Ground state of 15 particles with the inverse-cube repulsion 1/r³ on a ring torus

15 identical classical particles lie on the torus (ρ − 1.5)² + z² = 1 (ρ is the distance from the z axis). Each of the 105 pairs adds v = 1/r³, with r the straight-line distance. Enclose the lowest energy E₀ over all configurations.

Bounds are rounded outwards (lower ones down, upper ones up). Gaps come from the printed bounds.

The tangent in r² at r = 3.66 gives v ≥ 0.050991 − 0.002284r² (rounded outwards). All points lie in a ball of squared radius 6.25, so Σ_pairs r² ≤ 1406.25, and E₀ ≥ 2.14. A regular 15-gon at ρ = 2.5 has the distances 1.04, 2.034, 2.939, 3.716, 4.33, 4.755, 4.973. Unrounded, they give v = 0.890, 0.119, 0.0394, 0.0195, 0.0123, 0.00930, 0.00813, so E₀ ≤ 16.47.

The best of 600 numerical descents (point group D5h), with its particles grouped by place on the meridian, and with distances and energies from the unrounded positions:
particles | ρ | z | azimuths φ (°) | nearest r | Σv within
5 | 1.827 | 0.945 | 0 72 144 216 288 | 1.758 | 0.6234
5 | 2.5 | 0 | 36 108 180 252 324 | 1.758 | 0.2435
5 | 1.827 | −0.945 | 0 72 144 216 288 | 1.758 | 0.6234
Pairs between rows add 2.1044 (1 with 2), 1.3293 (1 with 3), 2.1044 (2 with 3). The total, verified and rounded up, gives E₀ ≤ 7.029.

Let K(x, x′) = Σ_m K_m(s, s′) cos m(φ − φ′), s being the place on the meridian. If each K_m is a positive semidefinite form in a few functions of s, then Σ_ij K, with i = j included, is a sum of squares. Subtracting it and sharing the one-body terms among the pairs gives E₀ ≥ 105 min [v − 2K(x, x′) + W(x) + W(x′)] with W = −K(x, x)/14. With functions adapted to the trial configuration above, a semidefinite program picks K at sampled positions, and the minimum is then bounded rigorously on small cells that cover all positions. Its dual, the relaxed optimum, is a pair distribution that no configuration need have. The table gives its (uncertified) particle count and mean z in zones cut midway between the rows above. Gaps are relative to 15a|v′(a)| = 8.25, with a = 1.76 the median nearest distance.
functions for m = 0, 1, … | relaxed optimum | lower bound | gap | seconds
4 2 1 | 0.05 at 0.77, 14.91 at 0.01, 0.04 at −0.75 | 3.82 | 39% | 5.4
4 3 2 1 1 | 6.88 at 0.8, 1.12 at 0.04, 7 at −0.8 | 5.97 | 13% | 4.5
6 5 4 3 2 1 1 | 5.09 at 0.87, 4.79 at ≈0, 5.12 at −0.87 | 6.871 | 1.9% | 5.6
10 7 7 5 4 3 3 2 1 | 4.46 at 0.92, 6.05 at ≈0, 4.49 at −0.92 | 6.989 | 0.48% | 7.7
12 11 9 9 7 6 5 4 4 3 2 1 1 | 4.69 at 0.92, 5.61 at ≈0, 4.7 at −0.92 | 7.007 | 0.27% | 13

A harmonic costs nothing on a thin ring where its own sum vanishes. On the trial's first row of 5, the unrounded angles give Σ_ij cos m(φ − φ′) = 0, 0, 0, 0, 25, 0, 0, 0, 0, 25, 0, 0 for m = 1 to 12. Of the best kernel's gap of 0.022 (with shares from unrounded values), 43% is the trial's Σ_ij K, led by m = 0 (34%) and m = 5 (9%). Passing from sampled positions to whole cells loses 24%, and the rest is pairs above the minimum.

In all, 7.007 ≤ E₀ ≤ 7.029, a gap of 0.27% against the tangent's 59%.